Two-electron density-matrix bounds for quartet CoC, (13e, 10o)

The bond length is set to 1.59 Å. H is the Coulomb Hamiltonian of 13 electrons in the 10 natural orbitals of a ⁴B₁ CASSCF/cc-pVDZ solution, with 10 inner orbitals (6 a₁, 2 b₁, 2 b₂) kept full. This finite model is defined by its integrals in double precision, and its lower bounds say nothing about the continuum.

Orbitals (C2v labels; main atomic weights):
1 (a₁): Co 3dδ
2 (a₁): C 2sσ
3 (b₂): π; Co 3d 73%, C 2p 26%
4 (a₁): σ; Co 3d 64%, C 2p 30%
5 (b₁): π; Co 3d 72%, C 2p 27%
6 (b₂): π*; C 2p 68%, Co 3d 26%
7 (a₁): σ; Co 4s 73%, C 2p 12%
8 (a₂): Co 3dδ
9 (b₁): π*; C 2p 69%, Co 3d 27%
10 (a₁): σ*; C 2p 55%, Co 3d 23%

The determinant Φ with occupations |2222211100⟩ and unpaired spins up lies at −1418.9050 hartree. E is H's lowest quartet eigenvalue, in millihartree (mEh) from there, and −E will be called the correlation energy. How closely does each positivity condition bound E, and what does it forbid?

Energy bounds are rounded outwards (lower ones down, upper ones up). The gaps and percentages that follow come from the printed numbers, and are rounded down where marked ≥.

⟨H⟩ is linear in the one- and two-electron density matrices (the moments), so its minimum under conditions that every state obeys is a lower bound, here certified in interval arithmetic. The minimizing moments are called the optimum. With annihilators a, occupations n = a†a and their total N, ⟨B†B⟩ ≥ 0 for any linear combination B of monomials aa (D), a†a† (Q) or a†a (G). For aaa (T1) or a†aa (T2), the three-electron terms cancel in ⟨B†B + BB†⟩ ≥ 0. T2′ is ⟨B†B + CC†⟩ ≥ 0, where C is of type a†aa and B adds single annihilators to it. The moments are averaged over the quartet (Ψ's below, too), and obey the sum rules ⟨S²⟩ = 15/4 and ⟨X(N − 13)⟩ = 0 for X = 1 or a†a. So the 13 electrons form 45/2 singlet and 111/2 triplet pairs, and the 7 holes 6 and 15. The 755 distinct moments fill blocks of these sizes.
operators | A₁ | A₂ | B₁ | B₂
D, Q, spin 0 | 22 | 9 | 12 | 12
D, Q, spin 1 | 12 | 9 | 12 | 12
G, spin 0 | 34 | 18 | 24 | 24
G, spin 1 | 34 | 18 | 24 | 24
T1, spin 1/2 | 93 | 73 | 82 | 82
T1, spin 3/2 | 24 | 32 | 32 | 32
T2, spin 1/2 | 284 | 220 | 248 | 248
T2, spin 3/2 | 117 | 105 | 114 | 114

H couples Φ by V = 212 mEh to a function with occupations |2222011120⟩ that lies Δ = 564 above it, so those two alone reach about Δ/2 − √(V² + Δ²/4) = −71. Full CI (2,320 ⁴B₁ functions) gives a state Ψ with the leading weights |2222211100⟩ 0.778, |2222011120⟩ 0.033, |2221111111⟩ 0.030, |2212121110⟩ 0.024, |2222111110⟩ 0.021, |2211221101⟩ 0.020 and occupations 1.992, 1.987, 1.924, 1.832, 1.805, 1.070, 1.017, 1.008, 0.208, 0.158. Another quartet lies only about 12 mEh higher, so an optimum may resemble a mixture of states more than Ψ. Ψ proves E ≤ −248.48 and is numerically exact, so a lower bound's gap to that is its own slack. Among cheaper upper bounds, CISD (195 functions) gives −206, CISDT (840 functions) gives −220 and CISDTQ (1,755 functions) gives −241.9, with excitations counted by orbital occupations.

In the ladder, Pauli caps each spin orbital at one electron. An eigenvalue is the least value of a condition's mean square over B with coefficients of norm 1, and the last column has those below −10⁻⁵ of the next two conditions, at each optimum.
conditions | E ≥ | gap | gap over −E | seconds | eigenvalues
D | −15909 | 15660.52 | 6303% | 0.2 | Q −5.5, G −36
D+Pauli | −13416 | 13167.52 | 5299% | 0.2 | Q −1.0, G −10
DQ | −2972 | 2723.52 | 1096% | 0.3 | G −2.2, T1 −0.50
DG | −426.0 | 177.52 | 71% | 0.4 | Q −0.20, T1 −0.14
DQG | −312.5 | 64.02 | 26% | 0.5 | T1 −0.051, T2 −0.078
DQG+T1 | −300.2 | 51.72 | 21% | 1.1 | T2 −0.042, T2′ −0.057
DQG+T2 | −279.0 | 30.52 | 12% | 8.2 | T1 −0.018, T2′ −0.024
DQG+T1+T2 | −277.7 | 29.22 | 12% | 9.2 | T2′ −0.025
DQG+T1+T2′ | −265.53 | 17.05 | 6.9% | 9.5 | –

D alone lets orbital 4 [σ] hold 5.37 electrons, and Pauli closes 16% of the D gap.

The D+Pauli optimum violates Q, for example on orbital 5 [π]. For B = a†₅↑a†₅↓, B†B = (1−n₅↑)(1−n₅↓) = 1 − n₅↑ − n₅↓ + n₅↑n₅↓ has the mean 0.051 in Ψ, but −0.993 in that optimum. In all, Q closes 79% of the D+Pauli gap. Imposing this inequality alone gains next to nothing.

The DQ optimum violates G, for example on orbitals 8 [Co 3dδ] and 10 [σ*]. For B = a†₁₀↑a₈↓, B†B = n₈↓(1−n₁₀↑) = n₈↓ − n₈↓n₁₀↑ has the mean 0.462 in Ψ, but −0.692 in that optimum. In all, G closes 98% of the DQ gap. Imposing this inequality alone gives E ≥ −2966, or 0.2% of the gain from G. All of G on these 2 orbitals gives E ≥ −2965, or 0.3% of that gain.

The DG optimum violates Q, for example on orbital 8 [Co 3dδ]. For B = a†₈↑a†₈↓, B†B = (1−n₈↑)(1−n₈↓) = 1 − n₈↑ − n₈↓ + n₈↑n₈↓ has the rounded mean 0.000 in Ψ, but −0.124 in that optimum. In all, Q closes 64% of the DG gap. Imposing this inequality alone gives E ≥ −416.9, or 8.0% of the gain from Q.

The DQG optimum violates T1, for example on orbitals 3 [π] and 6 [π*]. For B = a₆↓a₆↑a₃↑ (braces are anticommutators), {B†, B} = n₃↑n₆↑n₆↓ + (1−n₃↑)(1−n₆↑)(1−n₆↓) = 1 − n₃↑ − n₆↑ − n₆↓ + n₃↑n₆↑ + n₃↑n₆↓ + n₆↑n₆↓ has the mean 0.037 in Ψ, but −0.042 in that optimum. In all, T1 closes 19% of the DQG gap. Imposing this inequality alone gives E ≥ −312.1, or 3.3% of the gain from T1. All of T1 on these 2 orbitals gives E ≥ −312.1, or 3.3% of that gain.

The DQG optimum violates T2, for example on orbitals 6 [π*], 7 [σ] and 10 [σ*]. Take B₁ = a†₆↓a₇↓a₇↑, B₂ = a†₆↓a₁₀↑a₇↓ and B₃ = a†₆↑a₁₀↑a₇↑.
rounded mean of | Ψ | DQG
{B₁†, B₁} = (1−n₆↓)n₇↑n₇↓ + n₆↓(1−n₇↑)(1−n₇↓) = n₆↓ − n₆↓n₇↑ − n₆↓n₇↓ + n₇↑n₇↓ | 0.007 | 0.179
{B₂†, B₂} = (1−n₆↓)n₇↓n₁₀↑ + n₆↓(1−n₇↓)(1−n₁₀↑) | 0.177 | 0.138
{B₃†, B₃} = (1−n₆↑)n₇↑n₁₀↑ + n₆↑(1−n₇↑)(1−n₁₀↑) | 0.175 | 0.105
{B₁†, B₂} = −[(1−n₆↓)n₇↓ − n₆↓(1−n₇↓)]a†₇↑a₁₀↑ = (n₆↓ − n₇↓)a†₇↑a₁₀↑ | 0.010 | 0.116
{B₁†, B₃} = −[n₇↑ + (1−n₇↑)]a†₆↑a†₇↓a₁₀↑a₆↓ = −a†₆↑a†₇↓a₁₀↑a₆↓ | −0.009 | 0.016
{B₂†, B₃} = −[n₁₀↑ + (1−n₁₀↑)]a†₆↑a†₇↓a₇↑a₆↓ = −a†₆↑a†₇↓a₇↑a₆↓ | −0.151 | −0.120
For B = B₁ − B₂ − B₃, the last column gives ⟨B†B + BB†⟩ = 0.179 + 0.138 + 0.105 − 2×0.116 − 2×0.016 − 2×0.120 = −0.082, against 0.055 in Ψ. In all, T2 closes 52% of the DQG gap. Imposing this 3×3 block alone gives E ≥ −312.0, or 1.5% of the gain from T2. All of T2 on these 3 orbitals gives E ≥ −311.9, or 1.8% of that gain.

The DQG+T1 optimum violates T2, for example on orbitals 1 [Co 3dδ], 5 [π] and 9 [π*]. Take B₁ = a†₁↓a₉↓a₅↑, B₂ = a†₁↓a₉↑a₅↓ and B₃ = a†₁↑a₉↑a₅↑.
rounded mean of | Ψ | DQG+T1
{B₁†, B₁} = (1−n₁↓)n₅↑n₉↓ + n₁↓(1−n₅↑)(1−n₉↓) = n₁↓ − n₁↓n₅↑ − n₁↓n₉↓ + n₅↑n₉↓ | 0.038 | 0.044
{B₂†, B₂} = (1−n₁↓)n₅↓n₉↑ + n₁↓(1−n₅↓)(1−n₉↑) | 0.036 | 0.044
{B₃†, B₃} = (1−n₁↑)n₅↑n₉↑ + n₁↑(1−n₅↑)(1−n₉↑) | 0.014 | 0.006
{B₁†, B₂} = [(1−n₁↓) + n₁↓]a†₅↑a†₉↓a₉↑a₅↓ = a†₅↑a†₉↓a₉↑a₅↓ | −0.023 | −0.022
{B₁†, B₃} = −[n₅↑ + (1−n₅↑)]a†₁↑a†₉↓a₉↑a₁↓ = −a†₁↑a†₉↓a₉↑a₁↓ | 0.002 | −0.015
{B₂†, B₃} = −[n₉↑ + (1−n₉↑)]a†₁↑a†₅↓a₅↑a₁↓ = −a†₁↑a†₅↓a₅↑a₁↓ | 0.000 | −0.015
For B = B₁ + B₂ + 2B₃, the last column gives ⟨B†B + BB†⟩ = 0.044 + 0.044 + 4×0.006 − 2×0.022 − 4×0.015 − 4×0.015 = −0.052, against 0.092 in Ψ. In all, T2 closes 44% of the DQG+T1 gap. Imposing this 3×3 block alone gains next to nothing. All of T2 on these 3 orbitals gains next to nothing.

T2′ closes 42% of the DQG+T1+T2 gap. Its eigenvalue −0.025 at that optimum belongs to B = 0.72 a₁₀↑ − 0.24 a₄↑ + 0.17 n₇↓a₇↑ + 0.14 a†₈↓a₈↑a₄↓ − 0.14 a†₁↓a₄↓a₁↑ + …

The optima's moments, here and above, are uncertified. In this selection, n with no arrow counts both spins, and S is an orbital's spin.
rounded mean of | Ψ | DQG+T1+T2′ | DQG+T1 | DQG | DQ
n₁ | 1.992 | 1.908 | 1.815 | 1.866 | 1.829
n₂ | 1.987 | 1.982 | 1.964 | 1.971 | 1.511
n₃ | 1.924 | 1.843 | 1.860 | 1.838 | 1.469
n₄ | 1.832 | 1.813 | 1.800 | 1.810 | 1.060
n₅ | 1.805 | 1.774 | 1.780 | 1.786 | 1.059
n₆ | 1.070 | 0.824 | 0.887 | 0.784 | 1.144
n₇ | 1.017 | 1.104 | 1.144 | 1.179 | 1.883
n₈ | 1.008 | 1.239 | 1.193 | 1.149 | 1.023
n₉ | 0.208 | 0.310 | 0.340 | 0.408 | 0.963
n₁₀ | 0.158 | 0.203 | 0.217 | 0.209 | 1.058
a†₉↑a†₉↓a₅↓a₅↑ | −0.187 | −0.178 | −0.211 | −0.195 | −0.063
a†₁₀↑a†₁₀↓a₄↓a₄↑ | −0.152 | −0.151 | −0.171 | −0.182 | −0.036
a†₉↑a†₉↓a₂↓a₂↑ | −0.044 | −0.040 | −0.075 | −0.066 | −0.002
S₇·S₈ | 0.232 | 0.167 | 0.184 | 0.186 | −0.014
S₆·S₇ | 0.226 | 0.167 | 0.184 | 0.179 | 0.000

So −265.53 ≤ E ≤ −248.48. CISD provably holds at least 206/312.5 ≥ 65.9% of the correlation energy by DQG, and 206/265.53 ≥ 77.5% by DQG+T1+T2′.